Bound states of a network with seven attractive vertices and three leads

The wires are BC, CD, EH, FI of length 1; AB, AG, DE, DF, FG, HJ of length 2. Half-infinite leads start at A (two of them) and E. A continuous ψ has the energy ∫ψ′² + Σαψ(vertex)², with α = −2 at A, B, C, G, H, I and J; α = 0 at D, E and F. Count the levels λ = −κ² below the continuum, and bound them.

Bounds on λ and κ are rounded outwards (lower ones down, upper ones up), and for the supersolution κ coth κℓ is rounded down and κ/sinh κℓ up. Percentages and factors come from the printed bounds, and are rounded up.

For given vertex values, named after the vertices, the least energy is approached with ψ linear on the wires and nearly constant on the leads:

−A² − B²/2 + 2D² + 3E²/2 + 2F² − G² − H²/2 − I² − 3J²/2 − AB − AG − 2BC − 2CD − DE − DF − 2EH − FG − 2FI − HJ
= −(I + F)² − (3/2)(J + H/3)² − (1/3)(H + 3E)² + (9/2)(E − D/9)² − (A + B/2 + G/2)² − (1/4)(B + 4C − G)² + 4(C − D/4 − G/4)² + (61/36)(D − 18F/61 − 9G/61)² + (174/61)(F − 35G/174)² − (157/174)G².

With six negative squares, there are exactly six negative levels.

Cutting every wire at its midpoint lowers all levels, and forcing ψ = 0 at a vertex's neighbours raises the lowest. Either way, each attractive vertex is left at the centre of a star, whose κ solves one equation.

vertex | cut star | pinned star
A | κ[2 + 2 tanh(κ)] = 2, κ ≤ 0.64 | κ[2 + 2 coth(2κ)] = 2, κ ≥ 0.398
B, H | κ[tanh(κ/2) + tanh(κ)] = 2, κ ≤ 1.362 | κ[coth(κ) + coth(2κ)] = 2, κ ≥ 0.742
C | κ[2 tanh(κ/2)] = 2, κ ≤ 1.544 | unbound: Σ1/ℓ = 2 ≥ 2
G | κ[2 tanh(κ)] = 2, κ ≤ 1.2 | κ[2 coth(2κ)] = 2, κ ≥ 0.957
I | κ[tanh(κ/2)] = 2, κ ≤ 2.4 | κ[coth(κ)] = 2, κ ≥ 1.91
J | κ[tanh(κ)] = 2, κ ≤ 2.066 | κ[coth(2κ)] = 2, κ ≥ 1.99

So −5.76 ≤ λ₁ ≤ −3.96.

For given vertex values, the least energy plus κ²∫ψ² is a quadratic form. Its matrix Q has the diagonal α + κ×(leads) + Σκ coth κℓ and the off-diagonals −κ/sinh κℓ. At κ = 2.01, (κ coth κℓ, κ/sinh κℓ) is (2.083, 0.549) for ℓ = 1; (2.011, 0.073) for ℓ = 2. Rounded down and applied to (1, 1, 1, 1, 1, 1, 1, 1, 7, 20), Q gives

A: 6.042×1 − 0.073×(1 + 1) = 5.896
B: 2.094×1 − 0.073×1 − 0.549×1 = 1.472
C: 2.166×1 − 0.549×(1 + 1) = 1.068
D: 6.105×1 − 0.549×1 − 0.073×(1 + 1) = 5.41
E: 6.104×1 − 0.073×1 − 0.549×1 = 5.482
F: 6.105×1 − 0.073×(1 + 1) − 0.549×7 = 2.116
G: 2.022×1 − 0.073×(1 + 1) = 1.876
H: 2.094×1 − 0.549×1 − 0.073×20 = 0.085
I: 0.083×7 − 0.549×1 = 0.032
J: 0.011×20 − 0.073×1 = 0.147

Such a positive vector with no negative row (a supersolution) makes Q positive semidefinite, so λ₁ ≥ −4.0401. In general Q has one negative pivot for each level below −κ². Take the pivots from A to J.

At κ = 2.002 they are 6.01, 2.08, 2.01, 5.93, 6.08, 6.08, 2.00, 2.03, 0.026, 0.00070, and at 2.001 the negative one is J's −0.00030, so −4.0081 ≤ λ₁ ≤ −4.0040.
At κ = 1.975 they are 5.90, 2.03, 1.95, 5.85, 6.00, 6.00, 1.95, 1.98, 0.00051, −0.026, and at 1.974 the negative ones are I's −0.00045 and J's −0.027, so −3.9007 ≤ λ₂ ≤ −3.8966.
At κ = 1.261 they are 3.08, 0.745, 0.152, 0.062, 3.35, 3.24, 0.367, 0.555, −0.749, −0.797, and at 1.26 the negative ones are D's −0.047, I's −0.65 and J's −0.79, so −1.5902 ≤ λ₃ ≤ −1.5876.
At κ = 0.989 they are 2.03, 0.296, −1.85, 3.76, 3.30, 3.34, −0.0048, 0.113, 0.116, −1.66, and at 0.988 the negative ones are C's −1.9, G's −0.0068, I's −0.18 and J's −1.7, so −0.9782 ≤ λ₄ ≤ −0.9761.
At κ = 0.872 they are 1.60, 0.107, −6.85, 3.21, 3.01, 3.06, −0.238, −0.091, −0.980, 0.014, and at 0.871 the negative ones are C's −7.0, G's −0.24, H's −0.093, I's −0.98 and J's −0.0052, so −0.7604 ≤ λ₅ ≤ −0.7586.
At κ = 0.358 they are −0.119, 1.41, −0.597, 3.81, 1.93, 2.15, −0.085, −0.662, 0.202, −1.69, and at 0.357 the negative ones are A's −0.12, C's −0.62, G's −0.098, H's −0.70, I's −0.083 and J's −0.17, so −0.12817 ≤ λ₆ ≤ −0.12744.

Against those upper bounds, κ² of the deepest cut stars overstates the binding energies by at most 44%, 9.6%, 51%, 91%, a factor of 2.5 and a factor of 12, and the supersolution, with κ set just above the numerical ground state's, overstates the first by at most 0.91%.

With R the inverse of the zero-energy form's matrix, changing one α by −1/Rᵥᵥ makes that form singular, and a level passes through zero.

vertex | α | Rᵥᵥ | the count becomes
A | −2 | −160/157 | 5 for α ≥ −163/160 ≈ −1.02
B | −2 | 90/157 | 7 for α < −337/90 ≈ −3.74
C | −2 | 59/314 | 7 for α < −432/59 ≈ −7.32
D | 0 | 90/157 | 7 for α < −157/90 ≈ −1.74
E | 0 | 36/157 | 7 for α < −157/36 ≈ −4.36
F | 0 | 48/157 | 7 for α < −157/48 ≈ −3.27
G | −2 | −174/157 | 5 for α ≥ −191/174 ≈ −1.10
H | −2 | −147/157 | 5 for α ≥ −137/147 ≈ −0.932
I | −2 | −109/157 | 5 for α ≥ −61/109 ≈ −0.560
J | −2 | −121/157 | 5 for α ≥ −85/121 ≈ −0.702